The best order of 7 unequal line charges in a linear harmonic trap

7 classical particles move on the x axis: 3 of kind A (charge q = 1, trap energy 0.5x²), 1 of kind B (charge q = 2, trap energy 0.5x²), 2 of kind C (charge q = 4, trap energy 0.5x²) and 1 of kind D (charge q = 6, trap energy 0.5x²). A pair at distance r adds −qq′ ln r. Find the order in the ground state, and enclose its energy E₀.

Bounds, including the cost of other orders, are rounded outwards (lower ones down, upper ones up), and the closest rival's energy down and its slack up. Percentages come from the printed bounds.

Clusters first. Write each trap energy as kx²/2. The k total 7, so Lagrange's identity bounds the trap energy below by Σ_pairs kk′r²/14, and each pair can be minimized alone.
pair | number | energy | best r | minimum
AA | 3 | (1/14)r² − ln r | 2.646 | −0.4730
AB | 3 | (1/14)r² − 2 ln r | 3.742 | −1.6391
AC | 6 | (1/14)r² − 4 ln r | 5.292 | −4.6644
AD | 3 | (1/14)r² − 6 ln r | 6.481 | −8.2130
BC | 2 | (1/14)r² − 8 ln r | 7.483 | −12.1014
BD | 1 | (1/14)r² − 12 ln r | 9.165 | −20.5849
CC | 1 | (1/14)r² − 16 ln r | 10.583 | −29.7480
CD | 2 | (1/14)r² − 24 ln r | 12.961 | −49.4876
So E₀ ≥ −232.48. The sum of a triple's three such pair energies has the minimum (certified as below) AAA −1.072 (×1), AAB −3.404 (×3), AAC −9.455 (×6), AAD −16.552 (×3), BAC −18.288 (×6), BAD −30.383 (×3), CAC −39.077 (×3), CAD −62.298 (×6), CBC −53.009 (×1), CBD −81.511 (×2), CCD −123.178 (×1). Each pair lies in 5 triples, and dividing the total by 5 gives E₀ ≥ −229.76. The 35 clusters of 4, divided by 10, give −225.34. The 21 clusters of 5, divided by 10, give −220.49.

In a fixed order each pair energy is convex in x′ − x, so it lies above its tangent at trial positions, a constant force qq′/r. The particles then decouple. With G the net force on one from the others, minimizing kx²/2 − Gx gives E ≥ E_trial − Σ (kx − G)²/(2k) for that whole order. Take CCAAABD at −7.6, −3.3, −0.8, 0.1, 1, 2.6, 8.1. For each later particle, a row gives the distance, the pair energy and the force on that particle.
C₁ | 4.3, −23.3378, 3.721 | 6.8, −7.6677, 0.588 | 7.7, −8.1649, 0.519 | 8.6, −8.607, 0.465 | 10.2, −18.5791, 0.784 | 15.7, −66.0879, 1.529
C₂ | 2.5, −3.6652, 1.6 | 3.4, −4.8951, 1.176 | 4.3, −5.8345, 0.93 | 5.9, −14.1996, 1.356 | 11.4, −58.4067, 2.105
A₃ | 0.9, 0.1054, 1.111 | 1.8, −0.5878, 0.556 | 3.4, −2.4476, 0.588 | 8.9, −13.1163, 0.674
A₄ | 0.9, 0.1054, 1.111 | 2.5, −1.8326, 0.8 | 8, −12.4766, 0.75
A₅ | 1.6, −0.94, 1.25 | 7.1, −11.7606, 0.845
B₆ | 5.5, −20.457, 2.182
particle | G | kx | slack
C₁ | −7.606 | −7.6 | 1.8×10⁻⁵
C₂ | −3.446 | −3.3 | 0.011
A₃ | −0.741 | −0.8 | 0.0017
A₄ | 0.145 | 0.1 | 0.0010
A₅ | 0.967 | 1 | 0.00054
B₆ | 2.596 | 2.6 | 8.0×10⁻⁶
D₇ | 8.085 | 8.1 | 0.00011
The rows' pair energies sum to −132.4444 − 87.0011 − 16.0463 − 14.2038 − 12.7006 − 20.457, and the trap adds 71.3350. The minimum for CCAAABD is therefore in [−211.533, −211.518].

trial for CCAAABD | lower | upper | gap/(Σ_pairs qq′)
equal spacing 2.6 from −7.8, matched to the equilibrium | −250 | −190 | 42%
equilibrium rounded to 0.1 | −211.533 | −211.518 | 0.010%
equilibrium rounded to 0.01 | −211.52294 | −211.52236 | 0.00041%
equilibrium rounded to 0.001 | −211.5224860 | −211.5224826 | 2.4×10⁻⁶%
Here Σ_pairs qq′ = 143. Measured from the final upper bound, the cluster bounds leave 15%, 13%, 9.7% and 6.3%.

The closest rival, CCAABAD, taken at −7.7, −3.4, −0.8, 0.1, 1.4, 2.5, 8, has the unbalanced forces 0.087, −0.01, −0.087, −0.048, −0.043, 0.017, −0.016, so it can't go below its energy less its slack, −209.937 − 0.010 = −209.947. Certifying all 210 orders (up to reflection) at their equilibria, in interval arithmetic, took 0.5 s. The table has the lowest 14 and the highest two.
rank | order | spacings | E, at least
1 | CCAAABD | 4.27, 2.56, 0.90, 0.88, 1.60, 5.49 | −211.5224834
2 | CCAABAD | 4.26, 2.57, 0.91, 1.31, 1.11, 5.50 | −209.95
3 | CBAAACD | 4.01, 1.65, 0.88, 0.88, 2.38, 5.86 | −209.82
4 | CCBAAAD | 4.21, 2.86, 1.23, 0.85, 0.93, 5.56 | −209.37
5 | CCABAAD | 4.24, 2.58, 1.24, 1.11, 0.92, 5.54 | −209.29
6 | CABAACD | 4.05, 1.06, 1.34, 0.90, 2.40, 5.85 | −207.90
7 | CAABACD | 4.11, 0.89, 1.05, 1.26, 2.42, 5.83 | −206.92
8 | CAAABCD | 4.13, 0.91, 0.83, 1.16, 2.75, 5.80 | −206.65
9 | CACAABD | 4.05, 1.42, 2.00, 0.91, 1.63, 5.50 | −206.29
10 | CBAACAD | 4.00, 1.67, 0.90, 1.87, 1.53, 5.55 | −205.81
11 | CBCAAAD | 3.90, 2.33, 1.87, 0.87, 0.93, 5.59 | −205.74
12 | CBACAAD | 3.97, 1.68, 1.66, 1.62, 0.93, 5.59 | −204.61
13 | CACABAD | 4.05, 1.41, 2.02, 1.36, 1.09, 5.52 | −204.58
14 | CAAACBD | 4.15, 0.91, 0.84, 1.73, 2.40, 5.43 | −204.06
209 | AACCDBA | 0.74, 0.99, 2.99, 3.97, 2.14, 0.71 | −142.69
210 | AACDCBA | 0.73, 0.98, 3.54, 3.74, 1.77, 0.72 | −140.17
The first equilibrium's energy is at most −211.5224833. So −211.5224834 ≤ E₀ ≤ −211.5224833, and the ground state is CCAAABD. Any inequivalent order costs at least 1.5 more, about 1.0% of Σ_pairs qq′.